Positive kernels for the spin-3/2 chain with XX couplings 1/r³ and a transverse field

Each site n ∈ ℤ has a spin Sₙ of length 3/2 (ħ = 1), and

H = Σₙ Σᵣ J(r) (SˣₙSˣₙ₊ᵣ + SʸₙSʸₙ₊ᵣ) + Σₙ [−0.75 Sᶻₙ],

with J(r) = 1/r³ for every r ≥ 1. Bound the ground-state energy per site, e, with no cut-off on the range.

Bounds are rounded outwards (lower ones down, upper ones up), and each term of a lower bound is rounded down. Gaps and percentages come from the printed numbers.

For a block of ℓ adjacent spins with total spin T, let Q(ℓ) = (Tˣ)² + (Tʸ)² ≥ 0. Summed over positions, it holds each pair at distance r < ℓ with weight 2(ℓ − r), and each [(Sˣₙ)² + (Sʸₙ)²] with weight ℓ. Since J = 1, 1/8, 1/27, 1/64, 1/125, 1/216, … is convex, the numbers a(ℓ) = [J(ℓ − 1) − 2J(ℓ) + J(ℓ + 1)]/2 are positive: a(4) ≈ 0.00689, a(5) ≈ 0.00213, a(6) ≈ 0.000828, a(7) ≈ 0.000376, …. Per site, the sum of a(ℓ)Q(ℓ) over ℓ ≥ 4 is ½G(0) [(Sˣₙ)² + (Sʸₙ)²] + Σᵣ G(r) [SˣₙSˣₙ₊ᵣ + SʸₙSʸₙ₊ᵣ], where G equals J for r ≥ 3 and continues inwards along a straight line, G(2) = 101/1728, G(1) = 23/288 and G(0) = 175/1728. G is called a positive kernel because this operator is nonnegative. Odd blocks have half-integer spin and Q ≥ 1/2, so it is even at least (1/2)[a(5) + a(7) + …] ≥ 0.0013.

Taking that operator out of H leaves J − G = 265/288 at r = 1 and 115/1728 at r = 2, the short-range terms, and the self-energy −(175/3456) [(Sˣₙ)² + (Sʸₙ)²]. This is the sum of the translates of

K = (265/576) (Sˣ₁Sˣ₂ + Sʸ₁Sʸ₂ + Sˣ₂Sˣ₃ + Sʸ₂Sʸ₃) + (115/1728) (Sˣ₁Sˣ₃ + Sʸ₁Sʸ₃) − (1/4) (Sᶻ₁ + Sᶻ₂ + Sᶻ₃) − (175/10368) [(Sˣ₁)² + (Sʸ₁)² + (Sˣ₂)² + (Sʸ₂)² + (Sˣ₃)² + (Sʸ₃)²],

and so at least K's lowest level per site. The lowest sectors of K begin at −2.213 for total Sᶻ = −½ (12 states), −2.463 for ½ (12), −2.529504 for 3/2 (10) and −2.355 for 5/2 (6). So e ≥ −2.5296 + 0.0013 = −2.5283.

A matrix-product state of bond dimension 24, with blocks of over 49 spins bounded piecewise by Cauchy–Schwarz, gives e ≤ −2.338. It has ⟨Q(4)⟩ = 2.53, ⟨Q(5)⟩ = 4.77, ⟨Q(6)⟩ = 3.62, ⟨Q(7)⟩ = 5.75 and ⟨Q(12)⟩ = 6.78. Its Σ a(ℓ)[⟨Q(ℓ)⟩ − min Q(ℓ)] over 4 ≤ ℓ ≤ 49 is 0.034, which is 18% of the gap from −2.338 down to −2.5283.

Using only blocks with ℓ ≥ 6 gives G(0), …, G(4) ≈ 0.0249, 0.0215, 0.0181, 0.0147, 0.01137, so J − G ≈ 0.9785, 0.1069, 0.0223, 0.0043. Sharing each remaining term unevenly among its copies on five spins gives

K = 0.18 (Sˣ₁Sˣ₂ + Sʸ₁Sʸ₂) + 0.30925 (Sˣ₂Sˣ₃ + Sʸ₂Sʸ₃) + 0.30925 (Sˣ₃Sˣ₄ + Sʸ₃Sʸ₄) + 0.18 (Sˣ₄Sˣ₅ + Sʸ₄Sʸ₅) + 0.06 (Sˣ₁Sˣ₃ + Sʸ₁Sʸ₃) − 0.0131 (Sˣ₂Sˣ₄ + Sʸ₂Sʸ₄) + 0.06 (Sˣ₃Sˣ₅ + Sʸ₃Sʸ₅) + 0.01115 (Sˣ₁Sˣ₄ + Sʸ₁Sʸ₄) + 0.01115 (Sˣ₂Sˣ₅ + Sʸ₂Sʸ₅) + 0.0043 (Sˣ₁Sˣ₅ + Sʸ₁Sʸ₅) − 0.035 Sᶻ₁ − 0.24 Sᶻ₂ − 0.2 Sᶻ₃ − 0.24 Sᶻ₄ − 0.035 Sᶻ₅ + 0.035 [(Sˣ₁)² + (Sʸ₁)²] − 0.045 [(Sˣ₂)² + (Sʸ₂)²] + 0.0076 [(Sˣ₃)² + (Sʸ₃)²] − 0.045 [(Sˣ₄)² + (Sʸ₄)²] + 0.035 [(Sˣ₅)² + (Sʸ₅)²].

The lowest sectors of K begin at −2.355 for total Sᶻ = ½, −2.3816 for 3/2, −2.380 for 5/2 and −2.338 for 7/2. So e ≥ −2.3816 + 0.0002 (odd blocks) − 0.0004 (rounding of the couplings) = −2.3818.

Below, couplings that fit in a cluster are bounded by minimizing over density matrices with equal left and right marginals. The longer ones are each set to their least value, about −2.803 J(r), or absorbed in a kernel that equals J at those distances. It is the straight line, or an optimized one that may hold any squares of weighted sums of 25 adjacent spins and reweight the odd blocks. A gap is the distance to −2.338 as a fraction of |e| ≈ 2.338.

spins | ΣJ beyond the cluster | bond by bond | gap | straight line | gap | optimized | gap | its time
3 | 0.077 | −2.583 | 10% | −2.462 | 5.3% | −2.448 | 4.7% | 0.1 s
4 | 0.040 | −2.530 | 8.2% | −2.409 | 3.0% | −2.403 | 2.8% | 0.4 s
5 | 0.024 | −2.430 | 3.9% | −2.381 | 1.8% | −2.377 | 1.7% | 29 s

Altogether −2.377 ≤ e ≤ −2.338. The lower bound comes from the table's optimized entry for five spins, by a separate certificate that is not printed. On five spins the optimized kernel leaves a gap of 0.039, 2.4 times smaller than the 0.092 from bounding far bonds one by one. The kernels there, and the uncertified means of SˣₙSˣₙ₊ᵣ + SʸₙSʸₙ₊ᵣ, are:

r | J | straight-line G | optimized G | mean with the optimized G | in the trial state
0 | – | 0.0249 | 0.0145 | – | –
1 | 1.0 | 0.0215 | 0.0091 | −2.330 | −2.264
2 | 0.13 | 0.0181 | 0.0064 | 2.120 | 1.991
3 | 0.037 | 0.0147 | 0.0055 | −2.109 | −1.855
4 | 0.016 | 0.0114 | 0.0062 | 2.280 | 1.762